18 spin-polarized electrons on Haldane's sphere at 2l = 31 with V₁, V₃ and V₅ repulsion

N = 18 spin-polarized electrons share the 32 orbitals of one Landau level on a sphere, a finite shell with l = 31/2. That is the value 2l = (5/3) N + 1 of Jain's ν = 3/5 state. With n_m the number of pairs of angular momentum 2l − m (m odd), and Haldane's pseudopotentials V_m as coefficients,
H = n₁ + 0.5 n₃ + 0.25 n₅.
Bound the ground-state energy E.

Bounds are rounded outwards (lower ones down, upper ones up), and the certificate's constant down. Gaps come from the printed numbers, and the shares of the excess are rounded to sum to 100%.

The 16 numbers n_m ≥ 0 sum to 153. Spread evenly over the pair states they give 31.70, the mean energy of all 4.7×10⁸ states. The occupations 11000001111111110000000111111100 of the L_z orbitals give E ≤ 27.85. An unrestricted determinant (0.6 s) gives E ≤ 27.51. Gaps to the best upper bound are given as shares of the 4.19 gained below that mean.

Minimizing ⟨H⟩ over mean n_m, under conditions that every state obeys, bounds E from below. The rank-k density multipole has the square G_k = 18 + 2 Σ R_k(m) n_m ≥ 0, where the 6j symbol in R_k(m) = 32(−1)^m{31/2 31/2 31−m; 31/2 31/2 k} makes it a polynomial in x = (31 − m)(32 − m)/511.5 − 1: R₁ = x, R₂ = (1023 x² + 2 x − 341)/680. The 14 holes form h_m = n_m − (1/8) w_m ≥ 0 pairs in a channel of w_m states, so n₁ ≥ 61/8, n₃ ≥ 57/8, n₅ ≥ 53/8 and so on.
The G_k with k ≤ 1 leave the bound at the trivial 0.
With G₁ and G₂ alone, the minimum 8.45 has n₃ ≈ 16.90, n₇ ≈ 99.89 and n₃₁ ≈ 36.21, where R₂ ≈ 0.019, −0.456, 1.000 and G₁ = G₂ = 0. Dually, with rounded multipliers, every V_m ≥ 0.1217 + 0.6270 R₁ + 0.5051 R₂, and Σ R_k n_m ≥ −9, so E ≥ 153·0.1217 − 9·1.1321 ≥ 8.43.
With G₁, …, G₃ alone, the minimum 20.96 has n₁ ≈ 20.96, n₇ ≈ 77.36, n₁₉ ≈ 37.59 and n₂₁ ≈ 17.09, where R₃ ≈ 0.155, −0.253, 0.207, −0.028 and G₁ = G₂ = G₃ = 0. Dually, again with rounded multipliers, every V_m ≥ 0.2176 + 0.5657 R₁ + 0.5518 R₂ + 0.2528 R₃, so E ≥ 153·0.2176 − 9·1.3703 ≥ 20.96.
With G₁, …, G₆ alone, the minimum 21.52 has n₁ ≈ 21.52, n₇ ≈ 74.66, n₁₇ ≈ 20.42, n₁₉ ≈ 29.21 and n₃₁ ≈ 7.19, where R₆ ≈ −0.456, −0.106, 0.213, −0.096, 1.000 and G₁ = G₂ = G₃ = G₆ = 0.
With G₁, …, G₈ alone, the minimum 22.93 has n₁ ≈ 12.03, n₃ ≈ 21.79, n₇ ≈ 53.54, n₁₃ ≈ 5.68, n₁₅ ≈ 28.12, n₂₁ ≈ 20.19, n₂₃ ≈ 11.49 and n₃₁ ≈ 0.137, where R₈ ≈ −0.374, 0.288, −0.043, −0.265, −0.189, 0.084, −0.303, 1.000 and G₁ = G₂ = G₃ = G₄ = G₆ = G₇ = G₈ = 0.
Each row gives the bound, and the multipole that its minimum violates most, both from unrounded n_m.
conditions | E ≥ | gap | worst multipole | time
G_k, k ≤ 1 | 0.00 | 657% | G₂ = −131 | <1 ms
G_k, k ≤ 2 | 8.45 | 455% | G₃ = −118 | 1 ms
G_k, k ≤ 3 | 20.96 | 156% | G₇ = −56 | 1 ms
G_k, k ≤ 4 | 20.96 | 156% | G₇ = −56 | 1 ms
G_k, k ≤ 5 | 20.96 | 156% | G₇ = −56 | 2 ms
G_k, k ≤ 6 | 21.52 | 143% | G₇ = −85 | 2 ms
G_k, k ≤ 8 | 22.93 | 109% | G₁₁ = −39 | 4 ms
G_k, k ≤ 10 | 22.93 | 109% | G₁₁ = −39 | 4 ms
G_k, k ≤ 12 | 23.68 | 91% | G₁₃ = −37 | 9 ms
G_k, k ≤ 16 | 24.38 | 75% | G₁₈ = −26 | 20 ms
G_k, k ≤ 20 | 24.51 | 72% | all ≥ 0 | 30 ms
all G_k, holes | 24.69 | 67% | all ≥ 0 | 40 ms

A rounded certificate for the full linear program subtracts
0.2975 G₁ + 0.2608 G₂ + 0.1228 G₃ + 0.0094 G₆ + 0.0301 G₇ + 0.0324 G₁₁ + 0.0298 G₁₂ + 0.0145 G₁₃ + 0.002 G₁₇ + 0.0128 G₁₈ + 0.0135 G₁₉ + 0.0176 h₁₃ + 0.0381 h₂₇ + 0.091 h₂₉ + 0.1425 h₃₁
from H, leaving the constant −14.66185 and pair energies ≥ 0.25714. So E ≥ 153·0.25714 − 14.66185 ≥ 24.68. The best trial state's excess of 2.83 over that sits, by unrounded values, in G₂ (22%), G₃ (18%), G₁₁ (10%), G₇ (10%), G₁₂ (9%) and G₁ (9%), with the other 22% in smaller terms. The unrounded certificate, which isn't printed, proves the stronger 24.69.

For cubic O, O†O + OO† has no three-body part, so it constrains the n_m too. Its positivity for O = a†a†a† (T1: 42 blocks up to 5×5, 90 ms) gives 24.96 (gap 61%). Adding O = a†a†a (T2: 46 blocks up to 16×16, 0.3 s) gives 26.22 (gap 31%). In all, 26.22 ≤ E ≤ 27.51, with the lower bound from the run with T2, whose own certificate isn't printed.

The mean n_m for m ≤ 19 at each optimum, and the structure factor from all the unrounded n_m (uncertified):
m | x | spread evenly | linear program | + T1, T2 | best trial
1 | 0.82 | 18.82 | 14.39 | 13.25 | 14.27
3 | 0.59 | 17.58 | 16.53 | 18.52 | 17.77
5 | 0.37 | 16.35 | 8.12 | 14.86 | 17.42
7 | 0.17 | 15.11 | 35.81 | 22.31 | 17.59
9 | −0.01 | 13.88 | 11.05 | 14.33 | 15.27
11 | −0.18 | 12.65 | 10.28 | 10.95 | 11.59
13 | −0.33 | 11.41 | 4.63 | 8.74 | 9.50
15 | −0.47 | 10.18 | 12.63 | 9.83 | 9.43
17 | −0.59 | 8.95 | 10.68 | 10.22 | 9.88
19 | −0.70 | 7.71 | 5.47 | 8.64 | 9.32
G_k/18 for k = 1, …, 12, linear program: 0, 0, 0, 0.86, 1.53, 0, 0, 0.48, 1.80, 0.65, 0, 0.
+ T1, T2: 0.003, 0.03, 0.12, 0.49, 1.20, 0.44, 0.47, 0.80, 0.95, 0.56, 0.36, 0.28.
Best trial: 0.05, 0.13, 0.23, 0.41, 1.06, 0.50, 0.52, 0.77, 0.60, 0.53, 0.50, 0.48.

Adding ⟨H⟩ ≤ 27.51 and extremizing each quantity proves that every ground state has 9.74 ≤ ⟨n₁⟩ ≤ 18.52, 9.67 ≤ ⟨n₃⟩ ≤ 27.44, 0.81 ≤ ⟨G₅⟩ ≤ 31.78 and G₁ ≤ 4.65. As L(L + 1) = 255.75 G₁, its angular momentum is L ≤ 33, out of a possible 126.